43 particles with the Coulomb repulsion 1/r in a periodic 2D cell

43 identical classical particles lie in a periodic cell of area 43, which is a 1 : √3 rectangle. They and their images interact by v(r) = 1/r, in a uniform neutralizing background. Enclose e₀, the least value of the energy per particle e.

Bounds, including those on the frustration, are rounded outwards (lower ones down, upper ones up) after allowing for numerical error, which can move even a round value. Gaps come from the printed bounds.

The edges are 4.983, 8.63, and the wave exp(2πik·x) with indices (n₁ n₂) has k² = q/74.478, where q = 3n₁² + n₂². Take Ewald's split v = s + w with s = erfc(√π r)/r, and let a hat denote the Fourier transform. Then e = b + ½ Σ s(r) + ½ Σ m ŵ(k). The first sum is over a particle's partners and images, averaged over particles, and the second over k ≠ 0, with m = |Σ exp(2πik·x)|²/1849. The constant is b = [−ŝ(0) − w(0)]/2 = −2. Both sums are nonnegative, so e₀ ≥ −2.0001.

A Bravais lattice fits if its reciprocal basis has integer indices with determinant ±43. The best found are:
basis | q | first three r (partners) | ½ Σ s | ½ Σ m ŵ | e, at most
(5 2) (1 9) | 79, 84 | 1.03 (2), 1.062 (2), 1.141 (2) | 0.020575 | 0.020575 | −1.95885
(5 −1) (3 8) | 76, 91 | 1.01 (2), 1.105 (2), 1.117 (2) | 0.02085 | 0.02085 | −1.95830
(4 5) (3 −7) | 73, 76 | 0.99 (2), 1.01 (2), 1.405 (2) | 0.0250 | 0.0250 | −1.9500
(1 8) (5 −3) | 67, 84 | 0.948 (2), 1.062 (2), 1.336 (2) | 0.02641 | 0.02641 | −1.9471
None of 304 numerical descents beats the first.

Following Delsarte and Yudin, move a function g(x) = Σ g_k cos(2πk·x)/43 from the first sum to the second. Both stay nonnegative if g lies below s summed over images and g_k ≥ −ŵ(k), and the bound rises by [g₀ − g(0)]/2. Linear programs find g, and Taylor bounds on boxes prove the inequality. Gaps are relative to the 0.0412 between b and the upper bound. Unused waves have g_k = 0, so their ½ Σ m ŵ is dropped, which is listed for the best trial on the same scale. The relaxed (dual) optimum can give an unused wave an impossible m ≤ −0.002, and the first with k² < 5.5 is named.
q up to | waves | lower bound | gap | dropped | violated | seconds
25 | 42 | −1.9967 | 92% | 50% | m(3 0) = −0.46 | 0.2
49 | 90 | −1.9848 | 63% | 50% | m(1 7) = −0.26 | 0.3
81 | 148 | −1.9806 | 53% | 27% | m(3 9) = −0.0022 | 0.6
163 | 298 | −1.96051 | 4.0% | under 0.1% | m(0 13) = −0.096 | 0.6
247 | 452 | −1.96016 | 3.2% | under 0.1% | m(0 16) = −0.0057 | 2.3
373 | 688 | −1.96014 | 3.1% | under 0.1% | m(9 12) = −0.067 | 5.9
So −1.96014 ≤ e₀ ≤ −1.95885.

Some waves of the best certificate, with m averaged over those related by symmetry (uncertified; 0 means zero within the solvers' tolerance):
indices | number | q | k | ŵ | ŵ + g_k | m, relaxed | m, trial
(0 1) | 2 | 1 | 0.116 | 6.66 | 6.72 | 0 | 0
(1 0) | 2 | 3 | 0.201 | 3.06 | 3.12 | 0 | 0
(0 2) | 2 | 4 | 0.232 | 2.42 | 2.47 | 0 | 0
(0 8) | 2 | 64 | 0.927 | 0.0217 | 0.00721 | 0 | 0
(4 4) | 4 | 64 | 0.927 | 0.0217 | 0.00727 | 0 | 0
(1 8) | 4 | 67 | 0.948 | 0.0184 | 0.00568 | 0 | 0
(4 5) | 4 | 73 | 0.990 | 0.0132 | 0.0020 | 0 | 0
(5 0) | 2 | 75 | 1.003 | 0.0118 | 1.8×10⁻⁵ | 0 | 0
(2 8) | 4 | 76 | 1.010 | 0.0112 | 0.0012 | 0 | 0
(3 7) | 4 | 76 | 1.010 | 0.0112 | 0.0012 | 0 | 0
(5 1) | 4 | 76 | 1.010 | 0.0112 | 0 | 0.00085 | 0
(5 2) | 4 | 79 | 1.030 | 0.00955 | 0 | 0.0071 | 0.50
(0 9) | 2 | 81 | 1.043 | 0.00858 | 0 | 0.040 | 0
(1 9) | 4 | 84 | 1.062 | 0.00731 | 0 | 0.36 | 0.50
(4 6) | 4 | 84 | 1.062 | 0.00731 | 0 | 0.40 | 0
(5 3) | 4 | 84 | 1.062 | 0.00731 | 0 | 0.37 | 0
(3 8) | 4 | 91 | 1.105 | 0.00506 | 0 | 0.054 | 0
(5 4) | 4 | 91 | 1.105 | 0.00506 | 0 | 0.13 | 0
(2 9) | 4 | 93 | 1.117 | 0.00456 | 0 | 0.029 | 0
(4 7) | 4 | 97 | 1.141 | 0.00370 | 0 | 0.014 | 0.50
(6 11) | 4 | 229 | 1.753 | 6.31×10⁻⁶ | 9.4×10⁻⁵ | 0 | 0.50
Over all waves, and from unrounded values, the trial's ½ Σ (ŵ + g_k) m is 11% of the gap, with 7% from (6 11), and its pairs' s − g is the rest.

The infinite triangular crystal has e = −1.960516. This cell provably frustrates it, by between 0.00037 and 0.0017 per particle.